Weighted clusters for the spin-1/2 Heisenberg model in a field on the square-hexagon-dodecagon lattice with centred dodecagons, J = (1, 1, 1, 1), h = 0.6

Spins 1/2 sit on the infinite square-hexagon-dodecagon lattice with centred dodecagons. Its 2D cell has 13 sites (A, B1 to B12), and B9(1,−1) is B9 shifted by (1,−1) cells. Each cell's 30 bonds form four symmetry classes:
class 1, J₁ = 1: B1–B3, B2–B9(1,−1), B4–B5, B6–B8(1,−1), B7–B12(0,−1), B10–B11(0,−1) (making dimers)
class 2, J₂ = 1: B1–B5, B2–B6, B3–B4, B7–B10, B8–B9, B11–B12 (making dimers)
class 3, J₃ = 1: B1–B2, B3–B7(1,0), B4–B8(1,0), B5–B11, B6–B10, B9–B12 (making dimers)
class 4, J₄ = 1: A–B1, A–B2, A–B3(−1,0), A–B4(−1,0), A–B5, A–B6, A–B7, A–B8, A–B9, A–B10, A–B11, A–B12 (spokes, making twelve-arm stars)
H = Σ J Sᵢ·Sⱼ − h Σ Sᶻᵢ counts each bond once, with h = 0.6 and ħ = 1. Bound the ground-state energy per site, e.

Bounds are rounded outwards (lower ones down, upper ones up), and the levels in the term-by-term sum down. Unless stated otherwise, gaps and percentages come from the printed numbers.

Let c₁, c₂, c₃, c₄ be the means of ⟨S·S⟩ over each class and m(A), m(B) those of ⟨Sᶻ⟩ over each letter's sites. Then e = (6/13)c₁ + (6/13)c₂ + (6/13)c₃ + (12/13)c₄ − (3/65)m(A) − (36/65)m(B). Let each bond take the field 0.05 |J| from an A site and 0.15 |J| from a B site. One bond splits by its total Sᶻ, with levels −0.75, 0.25, 0.1, 0.4 in classes 1, 2 and 3; −0.25 ± √0.2525, 0.15, 0.35 in class 4. Term by term, e ≥ −(18/13) × 0.75 − (12/13) × 0.7525 > −1.7331.

Any state bounds e from above. These repeat a unit along the given cell vectors, perhaps with commuting or disjoint gates on top, so that interval arithmetic can evaluate them on the infinite lattice.
optimized unit | repeated by | e ≤
13 unentangled spins | (1,0) (0,1) | −0.4161
13 spins with 30 commuting gates exp(−iθSᶻSᶻ), one a bond, in local axes | (1,0) (0,1) | −0.5397
two 13-site clusters | (1,0) (1,−2) | −0.5287
one 13-site cluster joined by three 4-site gates | (1,0) (0,1) | −0.5661

For Anderson's cluster bound, spread one cell's total couplings, 6 for c₁, 6 for c₂, 6 for c₃, 12 for c₄, −0.6 for m(A) and −7.2 for m(B), over the matching terms in a cluster, to make an operator W. Averaged over its symmetry copies, ⟨W⟩ = 13e in the ground state, so e ≥ λ/13 for its lowest eigenvalue λ. The weights can be tuned, and other terms added with weights that cancel over equivalent places, since neither changes that average. These are five of 38 clusters tried with tuned weights, each the best trade-off of bound and simplicity in its size range, except IV, picked as a weaker contrast:
I, a triangle with four of its twelve neighbours: A, B1, B5, B2, B11, B3, B4
II, B1 with its four neighbours and four further sites: B1, B2, A, B5, B3, B4, B7(1,0), A(1,0), B11
III, a square with its six neighbours and two further sites: B1, B3, B4, B5, A, B2, B11, A(1,0), B8(1,0), B7(1,0), B6, B9(1,0)
IV, a class-1 bond with its six neighbours and four further sites: B1, B3, B4, B5, B2, B7(1,0), A, A(1,0), B11, B8(1,0), B10, B6(1,0)
V, a square with its six neighbours and four further sites: B1, B3, B4, B5, A, A(1,0), B2, B11, B7(1,0), B8(1,0), B6, B12, B9(1,0), B10(1,0)

The table has certified lower bounds on e, with the number of free weights in brackets. The gap is from a row's best bound to the best trial state's energy, relative to that energy's magnitude, 0.5661.
cluster | sites | bonds by class | equal weights | tuned weights | added pair terms | added three-site terms | gap | seconds
I | 7 | 2+2+2+4 | −0.7850 | −0.6492 (4) | −0.6476 (8) | −0.6458 (13) | 14% | 0.5
II | 9 | 2+2+3+7 | −0.7857 | −0.6326 (17) | −0.6293 (61) | not run | 11% | 1
III | 12 | 2+4+4+10 | −0.7305 | −0.6214 (10) | −0.6193 (38) | −0.6164 (172) | 8.9% | 44
IV | 12 | 2+2+4+10 | −0.8430 | −0.6260 (10) | −0.6226 (38) | −0.6194 (172) | 9.4% | 51
V | 14 | 2+6+4+12 | −0.7242 | −0.6202 (5) | −0.6182 (13) | not run | 9.2% | 18
On III, tuned weights close 66% of the gap from −0.7305, added pair terms 1.3% and added three-site terms 1.8%.

Number the sites of III from 1 to 12. Each row's terms share its weight evenly.
for | terms | equal weight | mean in a ground state of that W | tuned weight
c₁ | 1–2, 3–4 | 6 | −0.586 | 6
c₂ | 1–4, 2–3 | 3 | −0.255 | 5.57
c₂ | 6–11, 9–12 | 3 | −0.691 | 0.43
c₃ | 1–6, 3–9 | 3 | −0.195 | 3.13
c₃ | 2–10, 4–7 | 3 | −0.213 | 2.87
c₄ | 1–5, 3–8 | 2.4 | −0.199 | 4.45
c₄ | 2–8, 4–5 | 2.4 | 0.133 | 4.55
c₄ | 5–6, 8–9 | 2.4 | 0.116 | 1.49
c₄ | 5–7, 8–10 | 2.4 | −0.616 | 1.2
c₄ | 5–11, 8–12 | 2.4 | −0.156 | 0.31
m(A) | 5, 8 | −0.6 | −0.218 | −0.6
m(B) | 1, 3 | −1.44 | 0.098 | −3.36
m(B) | 2, 4 | −1.44 | −0.094 | −3.26
m(B) | 6, 9 | −1.44 | −0.065 | −0.36
m(B) | 7, 10 | −1.44 | 0.205 | −0.21
m(B) | 11, 12 | −1.44 | 0.074 | −0.01
Equal weights let c₄ be −0.616 on 5–7 but 0.133 on the equivalent 2–8. Tuning gives these two terms the weights 0.60 and 2.3, and both means become −0.147 in a mixture of the tuned W's lowest states. For total Sᶻ = 0, 1, 2, 3, 4, W's lowest levels are −8.0774, −8.0762, −8.0786, −7.3663, −6.1352, and no other sector goes below the least of them. With these rounded weights, interval Cholesky factorization proves W ≥ −8.0787, so e ≥ −0.6215. The table's −0.6214 comes from a separate certificate, with the weights tuned to seven decimals.

That optimum still tells apart operators that the lattice makes equivalent. Added terms equalize the sets (a), (b) and (c) in turn, each the best of up to four tried, using five of the 28 further free weights.
set | added terms | mean just before its turn | weight
(a) | SˣSˣ + SʸSʸ on 1–7, 3–10 | 0.122 | 0.59
(a) | SˣSˣ + SʸSʸ on 1–11, 3–12 | 0.086 | −1.12
(a) | SˣSˣ + SʸSʸ on 2–9, 4–6 | 0.119 | 0.53
(b) | Sᶻ₁Sᶻ₇, Sᶻ₃Sᶻ₁₀ | 0.063 | 0.59
(b) | Sᶻ₁Sᶻ₁₁, Sᶻ₃Sᶻ₁₂ | 0.033 | −0.99
(b) | Sᶻ₂Sᶻ₉, Sᶻ₄Sᶻ₆ | 0.060 | 0.4
(c) | SˣSˣ + SʸSʸ on 1–4, 2–3 | −0.188 | −0.26
(c) | SˣSˣ + SʸSʸ on 6–11, 9–12 | −0.169 | 0.26
The 16 earlier weights are now 6, 6, 0, 3.02, 2.98, 4.47, 4.63, 1.42, 1.34, 0.14, −0.6, −3.38, −3.32, −0.3, −0.24, 0.04. With this rounding, W ≥ −8.0558, so e ≥ −0.6197, a gain of 0.0018. With unrounded weights, the three steps bring 44%, 46% and 10% of the gain. The table's −0.6193 comes from a separate certificate, with all 38 free weights tuned to seven decimals.

The best lower bound is the table's entry for III with added three-site terms, whose certificate isn't printed. So −0.6164 ≤ e ≤ −0.5661, which is 0.1500 to 0.2003 below the unentangled state's −0.4161. Diagonalizing 13 sites with periods (1,0) (0,1) gives an uncertified −0.5895.
uncertified mean | optimum of cluster III | best trial state | difference × coefficient in e
c₁ | −0.3908 | −0.2947 | 0.0444
c₂ | −0.2778 | −0.3174 | −0.0183
c₃ | −0.3008 | −0.2918 | 0.0042
c₄ | −0.1472 | −0.1077 | 0.0365
m(A) | −0.0979 | −0.3083 | 0.0097
m(B) | 0.0678 | 0.1150 | −0.0261
The last column adds up to 0.0504, which differs from cluster III's gap of 0.0503 owing to rounding.

Retuning cluster III, without added terms, at other values of h gives these bounds, beside some of its uncertified means:
h | e ≥ | m(A) | m(B)
0 | −0.6076 | 0.00 | 0.00
0.2 | −0.6089 | −0.005 | 0.01
0.4 | −0.6130 | −0.01 | 0.03
0.8 | −0.6374 | −0.07 | 0.11
1 | −0.6591 | −0.26 | 0.15
1.4 | −0.7182 | −0.31 | 0.22
Used as a trial state at another h, the original ground state has energy e + (−(1/13)m(A) − (12/13)m(B))(h − 0.6), which can't be below that row's bound. Since e ≤ −0.5661, h = 1.4 gives (1/13)m(A) + (12/13)m(B) ≤ (−0.7182 + 0.5661)/(−0.8) ≤ 0.191 and h = 0 gives (1/13)m(A) + (12/13)m(B) ≥ (−0.6076 + 0.5661)/0.6 ≥ −0.070.